Weighted clusters for the spin-1/2 Heisenberg model on a 1/3-depleted simple cubic lattice, J = (0.6, 1, 0.2)

Spins 1/2 sit on an infinite simple cubic lattice with 1/3 of its sites removed. Its 3D cell has four sites (A, B1, B2, C), and B2(1,0,0) is B2 shifted by (1,0,0) cells. Each cell's eight bonds form three symmetry classes:
class 1, J₁ = 0.6: B1–B2, B1–B2(1,0,0) (making chains)
class 2, J₂ = 1: A–B1(0,0,−1), A–B1(−1,0,−1), A–B2, A–B2(−1,0,0) (making one-dimensional strands)
class 3, J₃ = 0.2: A–C, A–C(0,1,0) (making chains)
H = Σ J Sᵢ·Sⱼ counts each bond once, with ħ = 1. Bound the ground-state energy per site, e.

Bounds are rounded outwards (lower ones down, upper ones up). Unless stated otherwise, gaps and percentages come from the printed numbers.

Let c₁, c₂, c₃ be the means of ⟨S·S⟩ over each class. Then e = 0.3 c₁ + c₂ + 0.1 c₃. Adding angular momenta shows 4c₂ ≥ −3/2 on a four-arm star (A, B2, B1(0,0,−1), B2(−1,0,0), B1(−1,0,−1)), 2c₁ + 2c₂ ≥ −3/2 on a four-arm star (B1, B2, A(0,0,1), B2(1,0,0), A(1,0,1)) and 4c₂ + 2c₃ ≥ −2 on a six-arm star (A, B2, C, B1(0,0,−1), B2(−1,0,0), C(0,1,0), B1(−1,0,−1)). Multiplying by 0.125, 0.15 and 0.05 and summing gives e ≥ −0.5125.

Any state bounds e from above. These repeat a unit along the given cell vectors, perhaps with commuting or disjoint gates on top, so that interval arithmetic can evaluate them on the infinite lattice.
optimized unit | repeated by | e ≤
eight unentangled spins | (1,0,0) (1,0,−2) (0,1,0) | −0.35 + 10⁻⁶
eight spins with 16 commuting gates exp(−iθSᶻSᶻ), one a bond, in local axes | (1,0,0) (1,0,−2) (0,1,0) | −0.4416
one 16-site cluster | (2,0,0) (1,0,−2) (0,1,0) | −0.4218
one 16-site cluster joined by two 4-site and two 2-site gates | (2,0,0) (1,0,−2) (0,1,0) | −0.4461

For Anderson's cluster bound, spread one cell's total couplings, 1.2 for c₁, 4 for c₂ and 0.4 for c₃, over the matching terms in a cluster, to make an operator W. Averaged over its symmetry copies, ⟨W⟩ = 4e in the ground state, so e ≥ λ/4 for its lowest eigenvalue λ. The weights can be tuned, and other terms added with weights that cancel over equivalent places, since neither changes that average. These are five of 38 clusters tried with tuned weights, each the best trade-off of bound and simplicity in its size range, except IV, picked as a weaker contrast:
I, a class-3 bond with four of its six neighbours and two further sites: A, C, B2, B1(0,0,−1), B2(−1,0,0), B1(−1,0,−1), B1(−1,0,0), B2(0,0,−1)
II, a square with six of its ten neighbours: A, B2, B1(−1,0,0), B2(−1,0,0), C, C(0,1,0), A(0,0,1), A(−1,0,1), B1(0,0,−1), B1(−1,0,−1)
III, a square with eight of its ten neighbours and one further site: A, B2, B1(−1,0,0), B2(−1,0,0), B1(0,0,−1), B1(−1,0,−1), B2(0,0,−1), A(1,0,0), A(−1,0,0), C, C(0,1,0), B1, B1(−2,0,0)
IV, A with its six neighbours and six further sites: A, C, C(0,1,0), B2, B1(0,0,−1), B2(−1,0,0), B1(−1,0,−1), A(1,0,0), A(−1,0,0), B1(−1,0,0), B2(0,0,−1), A(0,1,0), A(0,−1,0)
V, A with its six neighbours and eight further sites: A, C, C(0,1,0), B2, B1(0,0,−1), B2(−1,0,0), B1(−1,0,−1), A(1,0,0), A(−1,0,0), B1(−1,0,0), B2(0,0,−1), B1, B1(−2,0,0), B2(1,0,−1), B2(−1,0,−1)

The table has certified lower bounds on e, with the number of free weights in brackets. The gap is from a row's best bound to the best trial state's energy, relative to that energy's magnitude, 0.4461.
cluster | sites | bonds by class | equal weights | tuned weights | added pair terms | added four-site terms | gap | seconds
I | 8 | 4+4+1 | −0.5210 | none free | none free | none free | 17% | <0.1
II | 10 | 2+6+2 | −0.4997 | −0.4976 (2) | −0.4895 (5) | −0.4894 (19) | 9.7% | 0.5
III | 13 | 6+8+2 | −0.5186 | −0.4900 (5) | −0.4838 (16) | not run | 8.5% | 1
IV | 13 | 4+8+4 | −0.5537 | −0.5099 (2) | none free | none free | 14% | 0.7
V | 15 | 8+8+2 | −0.5091 | −0.4819 (2) | −0.4772 (7) | not run | 7.0% | 7
On V, tuned weights close 43% of the gap from −0.5091 and added pair terms 7.5%. The 10 sites of II beat the 13 of IV by 0.0205.

Number the sites of V from 1 to 15. Each row's terms share its weight evenly.
for | terms | equal weight | mean in a ground state of that W | tuned weight
c₁ | 4–10, 5–11, 6–10, 7–11 | 0.6 | −0.293 | 0.6
c₁ | 4–12, 5–14, 6–13, 7–15 | 0.6 | −0.273 | 0.6
c₂ | 1–4, 1–5, 1–6, 1–7 | 2 | −0.329 | 3.4
c₂ | 4–8, 5–8, 6–9, 7–9 | 2 | −0.465 | 0.6
c₃ | 1–2, 1–3 | 0.4 | −0.268 | 0.4
Equal weights let c₂ be −0.465 on 4–8 but −0.329 on the equivalent 1–4. Tuning gives these two terms the weights 0.15 and 0.85, and both means become −0.358 in a mixture of the tuned W's lowest states. For total Sᶻ = 1/2, 3/2, 5/2, 7/2, 9/2, W's lowest levels are −1.9279, −1.9279, −1.8891, −1.8256, −1.6026, and no other sector goes below the least of them. With these rounded weights, interval Cholesky factorization proves W ≥ −1.9280, so e ≥ −0.4820. The table's −0.4819 comes from a separate certificate, with the weights tuned to seven decimals.

That optimum still tells apart operators that the lattice makes equivalent. Added terms equalize the sets (a), (b) and (c) in turn, each the best of up to four tried, using three of the five further free weights.
set | added terms | mean just before its turn | weight
(a) | S·S on 1–12, 1–13, 1–14, 1–15 | 0.195 | −0.27
(a) | S·S on 8–10, 8–11, 9–10, 9–11 | 0.239 | 0.27
(b) | S·S on 1–10, 1–11 | 0.212 | −0.25
(b) | S·S on 8–12, 8–14, 9–13, 9–15 | 0.233 | 0.25
(c) | S·S on 4–6, 5–7 | 0.225 | −0.23
(c) | S·S on 10–12, 10–13, 11–14, 11–15 | 0.241 | 0.23
The five earlier weights are now 0.53, 0.67, 3.3, 0.7, 0.4. With this rounding, W ≥ −1.9098, so e ≥ −0.4775, a gain of 0.0045. With unrounded weights, the three steps bring 74%, 12% and 14% of the gain. The table's −0.4772 comes from a separate certificate, with all seven free weights tuned to seven decimals.

The best lower bound is the table's entry for V with added pair terms, whose certificate isn't printed. So −0.4772 ≤ e ≤ −0.4461, which is 0.0961 to 0.1272 below the unentangled state's −0.35. Quantum Monte Carlo on 1152 sites at temperature 1/40 gives an uncertified −0.4572 ± 0.0001, 64% of the way from the lower bound to the upper.
uncertified mean | optimum of cluster V | best trial state | difference × coefficient in e
c₁ | −0.3289 | −0.2611 | 0.0203
c₂ | −0.3547 | −0.3468 | 0.0079
c₃ | −0.2378 | −0.2108 | 0.0027
The last column adds up to 0.0309, which differs from cluster V's gap of 0.0311 owing to rounding.

Retuning cluster III, without added terms, at other values of J₁ gives these bounds, beside its uncertified means:
J₁ | e ≥ | c₁ | c₂ | c₃
0 | −0.3912 | −0.002 | −0.37 | −0.19
0.2 | −0.4211 | −0.32 | −0.37 | −0.20
0.4 | −0.4546 | −0.35 | −0.36 | −0.22
0.8 | −0.5265 | −0.37 | −0.35 | −0.24
1 | −0.5639 | −0.38 | −0.35 | −0.25
1.4 | −0.6404 | −0.39 | −0.34 | −0.27
Used as a trial state at another J₁, the original ground state has energy e + (0.5 c₁)(J₁ − 0.6), which can't be below that row's bound. Since e ≤ −0.4461, J₁ = 1.4 gives c₁ ≥ (−0.6404 + 0.4461)/0.4 ≥ −0.486 and J₁ = 0 gives c₁ ≤ (−0.3912 + 0.4461)/(−0.3) ≤ −0.183.